Thermal correlation of the spin-½ Heisenberg antiferromagnet on the hyperoctagon lattice at T = 10

The infinite hyperoctagon lattice has sites A, B, C and D in each cell (x,y,z). The bonds are A–B, A–C(1,0,0), A–D(0,0,−1), B–C, B–D, C–D(0,1,0) and their translates, where a bare letter means cell 0. Each site has Pauli matrices σ = (X, Y, Z), and H is the sum of σᵢ·σⱼ over bonds. Bound ⟨Z₁Z₂⟩, where spin 1 is on A and spin 2 is on B, in any equilibrium state at temperature T = 10 that has all of H's symmetries.

Bounds are rounded outwards (lower ones down, upper ones up), unless marked "about". Gaps come from the printed numbers.

In equilibrium no local operator a can lower the free energy, which gives the energy–entropy balance ⟨a†[H,a]⟩/T ≥ ⟨a†a⟩ ln(⟨a†a⟩/⟨aa†⟩). The right side is convex, and so at least its tangent (1 + t)⟨a†a⟩ − c⟨aa†⟩ whenever c ≥ eᵗ.

Number the nearby sites 3 = C(1,0,0), 4 = D(0,0,−1), 5 = C, 6 = D. Then [H, Z₁] = −2iY₁X₂ + 2iX₁Y₂ − 2iY₁X₃ + 2iX₁Y₃ − 2iY₁X₄ + 2iX₁Y₄, and so on. Symmetry, with complex conjugation, reduces the averages needed below to m₁ = ⟨Z₁Z₂⟩ and m₂ = ⟨Z₂Z₃⟩. Each inequality is scaled to whole numbers.

For a lower bound:
a = X₂ − X₁ − iY₁Z₂ + iZ₁Y₂ has ⟨a†a⟩ = 4 − 12m₁, ⟨aa†⟩ = 4 + 4m₁ and ⟨a†[H,a]⟩ = 16 − 96m₁ + 48m₂, and with t = 1, c = 11/4 gives 23 + 127m₁ + 24m₂ ≥ 0.
The positive operator (1 − X₂X₃)(1 − Y₂Y₃) gives 1 − 3m₂ ≥ 0.
Added with weights 1, 8, these make 31 + 127m₁ ≥ 0. So m₁ ≥ −31/127, about −0.244.

For an upper bound:
a = X₁X₂ + Y₁Y₂ + Z₁Z₂ has ⟨a†a⟩ = 3 − 6m₁, ⟨aa†⟩ = 3 − 6m₁ and ⟨a†[H,a]⟩ = −48m₁ + 48m₂, and with t = 0, c = 1 gives −m₁ + m₂ ≥ 0.
a = X₂ − X₁ + iY₁Z₂ − iZ₁Y₂ has ⟨a†a⟩ = 4 + 4m₁, ⟨aa†⟩ = 4 − 12m₁ and ⟨a†[H,a]⟩ = −16 − 64m₁ − 16m₂, and with t = −1/4, c = 11/14 gives −51 − 659m₁ − 56m₂ ≥ 0.
Added with weights 47, 1, these make −51 − 706m₁ − 9m₂ ≥ 0. As no m exceeds 1 in size, m₁ ≤ −21/353, about −0.059.

Imposing this for every a on k connected sites, at 12 equally spaced t up to ±0.6875, with stationarity and positive density matrices on k + 1 sites, is a semidefinite program. Gaps are relative to the size of a 14-site cluster's uncertified −0.11.
k | shapes of k sites | unknown averages | m₁ ≥ | m₁ ≤ | gap | time
1 | 1 | 1 | −1.000 | 0.002 | 911% | 0.09 s
2 | 1 | 2 | −0.232 | −0.072 | 145% | 0.1 s
3 | 1 | 14 | −0.156 | −0.080 | 69% | 0.4 s

At k = 3, the range is [−0.556, 0.334] without the balance inequalities, [−0.466, −0.080] with only the negative t, [−0.156, −0.068] with only the positive t, and [−0.158, −0.079] with four t up to ±0.5625. Leaving out stationarity changes neither end by as much as 0.001. At other temperatures, with the t spaced to suit, it is [−0.028, −0.023] at T = 40, [−0.062, −0.045] at T = 20, [−0.393, −0.126] at T = 5 and [−0.556, −0.168] at T = 5/2.